Be³⁺ in a slab of width 0.28: a two-sided bound from Temple's inequality, and the terms that raise the lower bound

An electron moves at distance r from a nucleus of charge 4 fixed at the origin. A hard wall confines it to −0.08 ≤ z ≤ 0.2. E is the ground-state energy. In atomic units
  H = −∇²/2 + V, with V = −4/r.
The task is to bound E from both sides, without a basis set. Proved bounds are rounded outwards at each step, starting from unrounded values. The window and the final percentages come from the printed energies, and a number after “at most” is rounded up.

The configurations are |z| ≤ r with −0.08 ≤ z ≤ 0.2. The lowest state is unique and has no nodes, so it is a function of r and z. With Δ = ∇²,
  |∇r|² = 1, |∇z|² = 1, ∇r·∇z = z/r, Δr = 2/r, Δz = 0.

Let E₁ be the next level among states of this form, or the start of their continuum if there is none. On these states (H − E)(H − E₁) ≥ 0, as no level lies between. For a trial state with mean ⟨H⟩ < E₁ and variance σ² = ⟨H²⟩ − ⟨H⟩², that gives
  ⟨H⟩ − σ²/(E₁ − ⟨H⟩) ≤ E ≤ ⟨H⟩ (Temple's inequality).
E₁ may be replaced by a proved lower bound that is still above ⟨H⟩, but not by a variational estimate, which is too high. So first bound E₁ from below.

Share the kinetic energy between K = −κ∇²/2 − 4/r and L = −η²∇²/2, with κ + η² = 1.
Take K first, without the wall. This is hydrogen-like, with levels −8/(κn²), and among all states with this angular momentum about the axis there is one with n = 1 below those with n = 2. So its two lowest levels are at least K₀ = −8/κ and K₁ = −2/κ.
Now take L. Motion along the walls is free, so the spectrum is continuous from its lowest point, and motion between them costs at least η²π²/0.1568, where π² > 9.86. So its two lowest levels are at least L₀ = 62.88η² and L₁ = 62.88η².
By Weyl's inequality, E₁ is at least K₁ + L₀ and at least K₀ + L₁. Scan η from 0 to 0.95 in steps of 0.05. Some of the results, including the best, are:
  η | K₁ + L₀ | K₀ + L₁
  0 | −2.0 | −8.0
  0.3 | 3.4 | −3.2
  0.6 | 19.5 | 10.1
  0.9 | 40.4 | 8.8
The best is η = 0.9, which proves E₁ ≥ 40.4.

Another way is to use 1/r ≤ 1/ρ, where ρ is the distance from the axis. The motions along and across the axis then separate. Across it, there is a two-dimensional hydrogen-like atom, with levels −8/n², and with this angular momentum the lowest two have n = 1/2 and 3/2, and are −32 and −32/9. Along it, the levels between the walls are at least j²π²/0.1568, and as π² > 9.86, those with j = 1 and 2 are at least 62.88 and 251.5. Exciting one or the other gives at least 59.3 or 219.5, which proves E₁ ≥ 59.3.

The better of these is E₁ ≥ 59.3. Now take ψ = wP exp(−S), where w = 0.016 + 0.12z − z² vanishes on the wall. For any function g,
  H(g exp(−S)) = (Wg + ∇S·∇g − Δg/2) exp(−S), with W = V + ΔS/2 − |∇S|²/2.
The variance is the mean square of Hψ/ψ − ⟨H⟩, the deviation of the local energy. Each round shows how much of it lies in a few regions, but chooses its term by scanning a fixed list of 15 terms for P and 3 for S. A constant in a denominator is tried at two values, and the better is used. Terms are ranked by the lower bound that they give. The best term, one of the next four, the one with the lowest ⟨H⟩ and a few drawn at random are shortlisted and optimized more thoroughly, and the best of them is kept. A large variational calculation, which is no part of the proof, is done first to set the regions and the constants, to measure gains and to judge when to stop.
The tables below are only computed. Those of the shortlists use unrounded values, and leave out near-ties with the best. For each state that is kept, P is optimized again after S is rounded, and ⟨H⟩ and σ² are enclosed by quadrature with rigorous error bounds.

Start with S = 4.4r and P = 1.
Then ⟨H⟩ ≈ 48.05 and σ² ≤ 239. Temple's correction is at most 239/11.2 ≤ 21.4, which proves 26.6 ≤ E ≤ 48.1.

Round 1. Of four regions, which may overlap, those with the most variance are:
  region | probability | share of σ² | mean deviation there
  r > 0.44 | 12% | 21% | 3
  z < −0.015 | 10% | 63% | 24
  z > 0.13 | 7% | 16% | −7
With all the parameters optimized again for each shortlisted term:
  term | its coefficient | ⟨H⟩ | σ² | lower bound
  z/(0.5 + r) in P | 0.69 | 47.56 | 129 | 36.6
  r² in P | −1.3 | 48.10 | 204 | 29.9
  z² in S | 1.8 | 48.26 | 228 | 27.6
  1/(0.5 + r + z) in P | −0.25 | 47.56 | 126 | 36.8
  z in S | −0.82 | 47.58 | 139 | 35.7
Keep 1/(0.5 + r + z) in P. Rounded, S = 5.3r and P = 1 − 0.25/(0.5 + r + z).
Then ⟨H⟩ ≈ 47.56 and σ² ≤ 126. Temple's correction is at most 126/11.7 ≤ 10.8, which proves 36.7 ≤ E ≤ 47.6.

Round 2. Of four regions, which may overlap, those with the most variance are:
  region | probability | share of σ² | mean deviation there
  r < 0.081 | 8% | 26% | within ±0.5
  r > 0.44 | 9% | 22% | 1
  z < −0.015 | 8% | 59% | 6
With all the parameters optimized again for each shortlisted term:
  term | its coefficient | ⟨H⟩ | σ² | lower bound
  1/(0.2 + r + z) in P | 0.071 | 47.47 | 82.2 | 40.5
  r³ in P | −1.5 | 47.75 | 105 | 38.6
  rz in P | 0.95 | 47.51 | 108 | 38.4
Keep 1/(0.2 + r + z) in P. Rounded, S = 5.6r and P = 1 − 0.5/(0.5 + r + z) + 0.07/(0.2 + r + z).
Then ⟨H⟩ ≈ 47.482 and σ² ≤ 82.5. Temple's correction is at most 82.5/11.8 ≤ 7.00, which proves 40.48 ≤ E ≤ 47.49.

Round 3. Of four regions, which may overlap, those with the most variance are:
  region | probability | share of σ² | mean deviation there
  r > 0.44 | 9% | 30% | 1
  z < −0.015 | 8% | 57% | −1
  z > 0.13 | 9% | 31% | 4
With all the parameters optimized again for each shortlisted term:
  term | its coefficient | ⟨H⟩ | σ² | lower bound
  z/(0.1 + r) in P | −0.067 | 47.45 | 61.5 | 42.3
  rz² in P | −5.2 | 47.77 | 48.3 | 43.6
  r² in S | 4.0 | 47.67 | 40.7 | 44.2
  z² in P | −1.7 | 47.86 | 68.0 | 41.9
Keep r² in S, although z/(0.1 + r) in P gives a lower ⟨H⟩. Rounded, S = 4.2r + 4r² and P = 1 − 0.55/(0.5 + r + z) + 0.097/(0.2 + r + z).
Then ⟨H⟩ ≈ 47.671 and σ² ≤ 40.8. Temple's correction is at most 40.8/11.6 ≤ 3.52, which proves 44.15 ≤ E ≤ 47.68.

Round 4. Of four regions, which may overlap, those with the most variance are:
  region | probability | share of σ² | mean deviation there
  r < 0.081 | 8% | 26% | −8
  r > 0.44 | 3% | 19% | −10
  z < −0.015 | 8% | 42% | 3
With all the parameters optimized again for each shortlisted term:
  term | its coefficient | ⟨H⟩ | σ² | lower bound
  rz² in P | −1.6 | 47.583 | 39.5 | 44.21
  r² in P | −1.3 | 47.857 | 30.8 | 45.17
  z² in S | −1.0 | 47.809 | 41.1 | 44.23
  r³ in P | −1.6 | 47.843 | 38.1 | 44.52
  z/(0.5 + r) in P | 1.6 | 47.980 | 23.9 | 45.87
  r in P | −0.87 | 47.819 | 24.0 | 45.73
  z in P | 0.97 | 47.898 | 24.6 | 45.74
Keep z/(0.5 + r) in P, although rz² in P gives a lower ⟨H⟩. Rounded, S = 2r + 7r² and P = 1 − 0.2/(0.5 + r + z) + 0.16/(0.2 + r + z) + 1.4z/(0.5 + r).
Then ⟨H⟩ ≈ 47.914 and σ² ≤ 23.6. Temple's correction is at most 23.6/11.3 ≤ 2.09, which proves 45.82 ≤ E ≤ 47.92.

Round 5. Of four regions, which may overlap, those with the most variance are:
  region | probability | share of σ² | mean deviation there
  r > 0.44 | 2% | 33% | −17
  z < −0.015 | 8% | 21% | 0.3
  z > 0.13 | 8% | 17% | 0.8
With all the parameters optimized again for each shortlisted term:
  term | its coefficient | ⟨H⟩ | σ² | lower bound
  rz² in P | −20 | 47.540 | 11.7 | 46.55
  z/(0.1 + r) in P | 0.13 | 48.020 | 23.9 | 45.90
  z in S | 1.4 | 47.660 | 17.4 | 46.17
Keep rz² in P. Rounded, S = 1.8r + 5r² and P = 1 + 0.27/(0.5 + r + z) + 0.21/(0.2 + r + z) + 3z/(0.5 + r) − 18rz².
Then ⟨H⟩ ≈ 47.558 and σ² ≤ 12.0. Temple's correction is at most 12.0/11.7 ≤ 1.03, which proves 46.52 ≤ E ≤ 47.56.

Round 6. Of four regions, which may overlap, those with the most variance are:
  region | probability | share of σ² | mean deviation there
  r > 0.44 | 4% | 29% | −7.7
  z < −0.015 | 8% | 30% | −0.3
  z > 0.13 | 8% | 26% | −0.3
With all the parameters optimized again for each shortlisted term:
  term | its coefficient | ⟨H⟩ | σ² | lower bound
  z in P | no gain (meaning under about 1% of what is left to gain)
  z²/(0.1 + r) in P | 0.56 | 47.570 | 11.7 | 46.58
  r³ in P | 28 | 47.405 | 7.67 | 46.76
Keep r³ in P. Rounded, S = 1.2r + 6r² and P = 1 + 3.2/(0.5 + r + z) + 0.8/(0.2 + r + z) + 15z/(0.5 + r) − 100rz² + 22r³.
Then ⟨H⟩ ≈ 47.4154 and σ² ≤ 7.97. Temple's correction is at most 7.97/11.8 ≤ 0.676, which proves 46.739 ≤ E ≤ 47.416.
Only six rounds were planned, so stop here.

The window is 0.68 wide. The large variational calculation gives E ≈ 47.356 and E₁ ≤ 60.4 (computed). So 91% of the window lies below E, and a better bound on E₁ could cut Temple's correction by at most 9%.